Quantum free energy of scalar vibrations on a three-dimensional net with coordination 4 and 6 at T = 1/4

The infinite net has sites A and B in each cell (r₁,r₂,r₃). The bonds are A–B, A–B(1,0,0), A–B(0,−1,0), A–B(0,0,−1), B–B(0,1,0) and their translates, where a bare letter means cell 0. Each site has one displacement u, with mass 2 on A and 1 on B. Bonds have energy ½κ(u − u′)², with κ = 1 on every bond. With ħ and Boltzmann's constant 1, bound W, the excess of the quantum over the classical free energy per mode.

Bounds are rounded outwards (lower ones down, upper ones up), and the gaps between them come from the printed numbers. The factor by which the site weights grow is rounded up to a multiple of 1/2.

W is the mean of g = T ln(sinh y/y), y = 2√x, over the eigenvalues x = ω² of D, the matrix of force constants with each row divided by the mass of its site. As a sum of T ln(1 + x/ν²) over Matsubara frequencies ν, g(x) has derivatives of alternating sign. The absolute entries of D map the site weights (1, 3) to (8, 28), at most 19/2 times as much, so x ≤ 19/2.

Site A has four springs to mass 1, so Dᵢᵢ = 2 and (D²)ᵢᵢ = 2² + 4×1/2 = 6.
Site B has four springs to mass 2 and two springs to mass 1, so Dᵢᵢ = 6 and (D²)ᵢᵢ = 6² + 4×1/2 + 2×1 = 40.

For k = 0, 1, …, the moments mₖ = ⟨xᵏ⟩ begin 1, 4, 23, 305/2, 1070, 15463/2, 227909/4, 3409865/8. The means of (19/2 − x)xᵏ begin 11/2, 15, 66, 1515/4, 4867/2, 16472.

A Gauss, Radau or Lobatto rule replaces the spectrum by a few weighted nodes with the same moments up to order K, fixing none, one or both ends of x's range as nodes. The others are the roots of a polynomial that is orthogonal under the weight which vanishes at those ends. The rule integrates a Hermite interpolant of g, whose remainder has one sign, so rules with a node at 0 give lower bounds and the others upper bounds.
K = 1: Lobatto gives (11/19) g(0) + (8/19) g(19/2), so W ≥ 0.384.
   Gauss gives g(4), so W ≤ 0.481.
K = 2: Radau gives (7/23) g(0) + (16/23) g(23/4), so W ≥ 0.440.
   Radau gives (121/149) g(30/11) + (28/149) g(19/2) ≈ 0.287 + 0.172, so W ≤ 0.459.
K = 3: Lobatto gives (46/209) g(0) + (125/187) g(22/5) + (36/323) g(19/2) ≈ 0 + 0.34557 + 0.10177, so W ≥ 0.4473.
   Gauss, from the roots of 14x² − 121x + 162, gives 0.5603 g(1.656) + 0.4397 g(6.987) ≈ 0.1302 + 0.3219, so W ≤ 0.4521.
K = 4: Radau, from the roots of 108x² − 1030x + 1805, gives (169/1805) g(0) + 0.518782 g(2.31377) + 0.3876 g(7.223) ≈ 0 + 0.160070 + 0.290717, so W ≥ 0.45078.
   Radau, from the roots of 368x² − 2915x + 3534, gives 0.51527 g(1.4942) + 0.4474 g(6.427) + 0.03733 g(19/2) ≈ 0.10951 + 0.30800 + 0.03409, so W ≤ 0.45160.
K = 5: Lobatto, from the roots of 7068x² − 61360x + 91517, gives 0.05686 g(0) + 0.504114 g(1.91303) + 0.4155619 g(6.768347) + 0.023468 g(19/2) ≈ 0 + 0.132537 + 0.297205 + 0.021429, so W ≥ 0.45117.
   Gauss, from the roots of 1014x³ − 13904x² + 53536x − 48987, gives 0.45309 g(1.3297) + 0.269387 g(4.7775) + 0.277526 g(7.6048) ≈ 0.08694 + 0.14837 + 0.21610, so W ≤ 0.45141.
K = 6: Radau, from the roots of 97974x³ − 1457376x² + 6259496x − 6637687, gives 0.02686 g(0) + 0.4738819 g(1.579764) + 0.2791624 g(5.504935) + 0.2200914 g(7.790431) ≈ 0 + 0.1057070 + 0.1712186 + 0.1743956, so W ≥ 0.451321.
   Radau, from the roots of 593178x³ − 7357104x² + 25166552x − 21199197, gives 0.418401 g(1.25819) + 0.22734955 g(3.9455578) + 0.3428341 g(7.199110) + 0.0114158 g(19/2) ≈ 0.0764554 + 0.1079764 + 0.2565202 + 0.0104240, so W ≤ 0.451376.

Gaps are relative to the last row's midpoint, W ≈ 0.451, and K = 9 is skipped.
K | W ≥ | W ≤ | gap/W
6 | 0.451321 | 0.451376 | 0.012%
7 | 0.451332 | 0.451349 | 0.0038%
8 | 0.4513395 | 0.4513446 | 0.0011%
10 | 0.45134232 | 0.45134272 | 8.9×10⁻⁵%
These rules and 16 exact moments took 0.06 s. The Wigner–Kirkwood series begins 2/3 − 23/45 + 488/567 − 1712/945 ≈ −0.7954, with growing terms from the second on. At K = 8, knowing only x ≤ 19 gives W ≤ 0.4513464, and having no ceiling W ≤ 0.4513483, which multiply the gap by 1.4 and 1.7.

The derivatives of √x and ln x alternate too, so the K = 10 rules put the zero-point energy per mode at 0.9358 ≤ ⟨ω⟩/2 ≤ 0.9371. For the classical free energy T⟨ln(ω/T)⟩ they give only the upper bound 0.4841, since the lower rule has a node at ω = 0.